The order of the low levels of N₂¹²⁺ at R = 0.5 bohr

Two electrons move in the continuum around fixed nuclei: N(1) and N(2) are a distance R apart, where R = 0.5. In atomic units Ĥ = h₁ + h₂ + 1/r₁₂, with h = −∇²/2 − 7/r_N(1) − 7/r_N(2). Energies omit the nuclear repulsion, 49/0.5 = 98. The point group is D∞h, of whose rotations about the z axis only multiples of 45° are used to sort the states. Levels are numbered 1¹Σg⁺, 2¹Σg⁺, … in each sector. How much of their order can be proved?

Bounds are rounded outwards (lower ones down, upper ones up). Gaps come from the printed numbers.

The states of h below −8.5 are counted by the eigenvalues above 1 of its Birman–Schwinger kernel. Expanding that in 1300 Sturmians, with a bound on the rest, shows that eigenvalue number 14 is at most 0.945, so there are only 13: 3×σg + 2×σu + 2×πu + πg + δg. Gaussian orbitals |i⟩ approximate those, and 2×σg + πg + σu + πu more allow for correlation. Bounds on their residuals prove h ≥ Σ eᵢ|i⟩⟨i| − 8.5(1 − P), where P projects on all 20. These are the main ones used below, with their radius about the centre of charge and their e:

orbital | √⟨r²⟩ | e
1σg | 0.307 | −41.484
1σu | 0.356 | −34.362
1πu | 0.540 | −18.024
2σg | 0.763 | −14.827
3σg | 0.62 | −13.314
2σu | 0.89 | −12.223
1πg | 0.78 | −11.300

Without repulsion a configuration has its bare energy, the sum of its e. A state with an electron outside P is only known to lie above −41.484 − 8.5 = −49.984, a ceiling on every bound from these orbitals. Bazley's projection restores part of the repulsion: by Cauchy–Schwarz, 1/r₁₂ is at least the operator that is (Q r₁₂ Q)⁻¹ on a set Q of configurations and 0 elsewhere, so that replacement lowers every level. Here Q holds all 400 products, and the true Ĥ in the same space gives upper bounds (7.0 s). Each gap is relative to the level's distance below the one-electron ion at −41.482.

level | leading configuration (uncertified) | its bare energy | lower | upper | gap
1¹Σg⁺ | (1σg)² 99% | −41.484 − 41.484 = −82.968 | −79.903 | −79.690 | 0.56%
1³Σu⁺ | 1σg 1σu over 99% | −41.484 − 34.362 = −75.846 | −73.865 | −73.828 | 0.11%
1¹Σu⁺ | 1σg 1σu over 99% | −41.484 − 34.362 = −75.846 | −71.898 | −71.390 | 1.7%
2¹Σg⁺ | (1σu)² 98% | −34.362 − 34.362 = −68.724 | −65.730 | −65.373 | 1.5%
1³Πu | 1σg 1πu over 99% | −41.484 − 18.024 = −59.508 | −57.660 | −57.603 | 0.35%
1¹Πu | 1σg 1πu 99% | −41.484 − 18.024 = −59.508 | −57.387 | −57.236 | 0.96%
1³Σg⁺ | 1σg 2σg over 99% | −41.484 − 14.827 = −56.311 | −54.866 | −54.828 | 0.28%
3¹Σg⁺ | 1σg 2σg 99% | −41.484 − 14.827 = −56.311 | −54.697 | −54.585 | 0.85%
2³Σg⁺ | 1σg 3σg over 99% | −41.484 − 13.314 = −54.798 | −53.076 | −52.939 | 1.2%
4¹Σg⁺ | 1σg 3σg 99% | −41.484 − 13.314 = −54.798 | −52.905 | −52.601 | 2.7%
2³Σu⁺ | 1σg 2σu over 99% | −41.484 − 12.223 = −53.707 | −52.418 | −52.372 | 0.42%
2¹Σu⁺ | 1σg 2σu 98% | −41.484 − 12.223 = −53.707 | −52.327 | −52.229 | 0.91%
1¹Πg | 1σg 1πg 85% | −41.484 − 11.300 = −52.784 | −51.430 | −51.348 | 0.83%
1³Πg | 1σg 1πg 94% | −41.484 − 11.300 = −52.784 | −51.407 | −51.317 | 0.92%
2³Πg | 1σu 1πu 94% | −34.362 − 18.024 = −52.386 | −50.487 | −50.419 | 0.76%
2¹Πg | 1σu 1πu 85% | −34.362 − 18.024 = −52.386 | −50.328 | −50.144 | 2.1%

The same calculation puts every other level at −50.127 or above, so exactly 6·1 + 3·2 + 4·3 + 3·6 = 42 states lie lower, counting each level's spin and spatial degeneracy. The proved order is 1¹Σg⁺ < 1³Σu⁺ < 1¹Σu⁺ < 2¹Σg⁺ < 1³Πu < 1¹Πu < 1³Σg⁺ < 3¹Σg⁺ < 2³Σg⁺ < 4¹Σg⁺ < 2³Σu⁺ < 2¹Σu⁺ < {1¹Πg, 1³Πg} < 2³Πg < 2¹Πg, with overlapping enclosures in braces.

Separate Temple–Lehmann bounds with correlated Gaussians narrow 1¹Σg⁺ to [−79.697472, −79.697440], 1³Σu⁺ to [−73.8300272, −73.8299881], 1¹Σu⁺ to [−71.4117994, −71.4117289] and 2¹Σg⁺ to [−65.38929, −65.38916].

Where one configuration makes up at least half of both a triplet and a singlet of the same symmetry, the best of these enclosures test Hund's rule. The means are those of the pure configuration in each spin:

configuration | levels | ⟨r₁₂⟩ | ⟨1/r₁₂⟩ | singlet − triplet | lower level
1σg 1σu | 1³Σu⁺, 1¹Σu⁺ | 0.550, 0.297 | 2.03, 4.57 | [2.4181887, 2.4182983] | triplet
1σg 1πu | 1³Πu, 1¹Πu | 0.605, 0.546 | 1.93, 2.35 | [0.216, 0.424] | triplet
1σg 2σg | 1³Σg⁺, 3¹Σg⁺ | 0.774, 0.760 | 1.50, 1.77 | [0.131, 0.281] | triplet
1σg 3σg | 2³Σg⁺, 4¹Σg⁺ | 0.642, 0.627 | 1.88, 2.23 | [0.034, 0.475] | triplet
1σg 2σu | 2³Σu⁺, 2¹Σu⁺ | 0.881, 0.877 | 1.35, 1.53 | [0.045, 0.189] | triplet
1σg 1πg | 1³Πg, 1¹Πg | 0.780, 0.774 | 1.53, 1.64 | [−0.113, 0.059] | undecided
1σu 1πu | 2³Πg, 2¹Πg | 0.605, 0.597 | 1.94, 2.13 | [0.091, 0.343] | triplet